Spectral gap of a quantum graph with 14 vertices and 22 wires

The wires are AB, AK, BJ, CE, DF, DK, EF, EM, FG, FH, GJ, IM, JK, KL, LM of length 1; AC, BN, CD, GI, HI, HL, IJ of length 2. The Hamiltonian is −d²/dx², with ψ continuous and outgoing slopes that add up to zero at each vertex, so λ₁ = 0. Bound the gap λ₂. Which wire's length matters most?

Bounds are rounded outwards (lower ones down, upper ones up). Percentages and ratios come from the printed bounds.

Cutting BN disconnects the graph, so rearrangement compares it only with an interval of the same length 29 (Nicaise): λ₂ ≥ π²/841 ≥ 0.0117.

From above, take ψ linear on each wire, with A = 3, B = 5, C = 0, D = −1, E = −2, F = −2, G = −1, H = −3, I = −2, J = 1, K = 0, L = −2, M = −2, N = 11.

wire | ℓ | ∫ψ′² | ∫ψ | ∫ψ²
AB | 1 | 4 | 4 | 49/3
AC | 2 | 9/2 | 3 | 6
AK | 1 | 9 | 3/2 | 3
BJ | 1 | 16 | 3 | 31/3
BN | 2 | 18 | 16 | 134
CD | 2 | 1/2 | −1 | 2/3
CE | 1 | 4 | −1 | 4/3
DF | 1 | 1 | −3/2 | 7/3
DK | 1 | 1 | −1/2 | 1/3
EF | 1 | 0 | −2 | 4
EM | 1 | 0 | −2 | 4
FG | 1 | 1 | −3/2 | 7/3
FH | 1 | 1 | −5/2 | 19/3
GI | 2 | 1/2 | −3 | 14/3
GJ | 1 | 4 | 0 | 1/3
HI | 2 | 1/2 | −5 | 38/3
HL | 2 | 1/2 | −5 | 38/3
IJ | 2 | 9/2 | −1 | 2
IM | 1 | 0 | −2 | 4
JK | 1 | 1 | 1/2 | 1/3
KL | 1 | 4 | −1 | 4/3
LM | 1 | 0 | −2 | 4
all | 29 | 75 | −3 | 233

With its mean removed, λ₂ ≤ 75/(233 − (−3)²/29) = 2175/6748 ≤ 0.3224.

On all such functions, ∫ψ′² − 0.3∫ψ² has the diagonal (2.1, 2.1, 1.5, 2.1, 2.7, 3.6, 2.1, 1.5, 1.8, 3, 3.6, 2.1, 2.7, 0.3) and the off-diagonals −1.05 for ℓ = 1 and −0.6 for ℓ = 2. Of its pivots 2.10, 1.58, 1.27, 1.82, 1.70, 1.94, 1.53, 0.722, 0.628, −3.52, 8.41, 2.23, 2.51, 0.027, one is negative, so these functions' gap exceeds 0.3. The rest of a general ψ vanishes at the vertices, adds its energy without a cross term, and costs at least π²/4. By Cauchy–Schwarz, 1/λ₂ ≤ 1/0.3 + 4/π², so λ₂ ≥ 0.2674. Dividing the wires into equal elements, the same two arguments give:

length | nodes | lower | upper | width/upper | time
1 | 21 | 0.2886 | 0.2974 | 3.0% | 1 ms
1/2 | 50 | 0.2898 | 0.2920 | 0.75% | 3 ms
1/4 | 108 | 0.29013 | 0.29068 | 0.19% | 7 ms
1/8 | 224 | 0.29020 | 0.29035 | 0.052% | 40 ms

On a wire of length ℓ, a solution of energy k² is fixed by its end values, which allows an exact count. The number of levels below k² is Σ⌊kℓ/π⌋ plus the number of negative Gaussian pivots of the vertex matrix with diagonal Σ cot kℓ and off-diagonals −1/sin kℓ.

Here every kℓ is below π, so only the pivots count.

k | pivots, A to N | count
0.53873 | 3.88, 2.91, 2.30, 3.32, 3.09, 3.51, 2.80, 1.25, 0.840, −12.1, 13.5, 4.04, 4.57, 1.3×10⁻⁵ | 1
0.53874 | 3.88, 2.91, 2.30, 3.32, 3.09, 3.51, 2.80, 1.25, 0.839, −12.1, 13.5, 4.04, 4.57, −3.1×10⁻⁵ | 2

The count alone gives 0.290230 ≤ λ₂ ≤ 0.290241, and its lower bound is 25 times the first one.

Shortening a wire cannot lower λ₂. Here each in turn loses a length of 1/2.

wire | trial ψ at its vertices | new λ₂ ≥ | new λ₂ ≤ | change of midpoint
BN | 5, 11 | 0.35500 | 0.35501 | +22%
BJ | 5, 1 | 0.33425 | 0.33427 | +15%
AC | 3, 0 | 0.29657 | 0.29658 | +2.2%
AK | 3, 0 | 0.30309 | 0.30310 | +4.4%
IJ | −2, 1 | 0.29679 | 0.29680 | +2.3%
AB | 3, 5 | 0.31278 | 0.31279 | +7.8%
CE | 0, −2 | 0.29422 | 0.29423 | +1.4%
GJ | −1, 1 | 0.30052 | 0.30053 | +3.5%
KL | 0, −2 | 0.29977 | 0.29978 | +3.3%
CD | 0, −1 | 0.29054 | 0.29055 | +0.11%
DF | −1, −2 | 0.29341 | 0.29342 | +1.1%
DK | −1, 0 | 0.29344 | 0.29345 | +1.1%
FG | −2, −1 | 0.29299 | 0.29300 | +0.95%
FH | −2, −3 | 0.29512 | 0.29513 | +1.7%
GI | −1, −2 | 0.29252 | 0.29253 | +0.79%
HI | −3, −2 | 0.29455 | 0.29456 | +1.5%
HL | −3, −2 | 0.29431 | 0.29432 | +1.4%
JK | 1, 0 | 0.29198 | 0.29199 | +0.60%
EF | −2, −2 | 0.29193 | 0.29194 | +0.59%
EM | −2, −2 | 0.29259 | 0.29260 | +0.81%
IM | −2, −2 | 0.29265 | 0.29266 | +0.83%
LM | −2, −2 | 0.29261 | 0.29262 | +0.82%

Among these, the largest rise is 22%, for BN.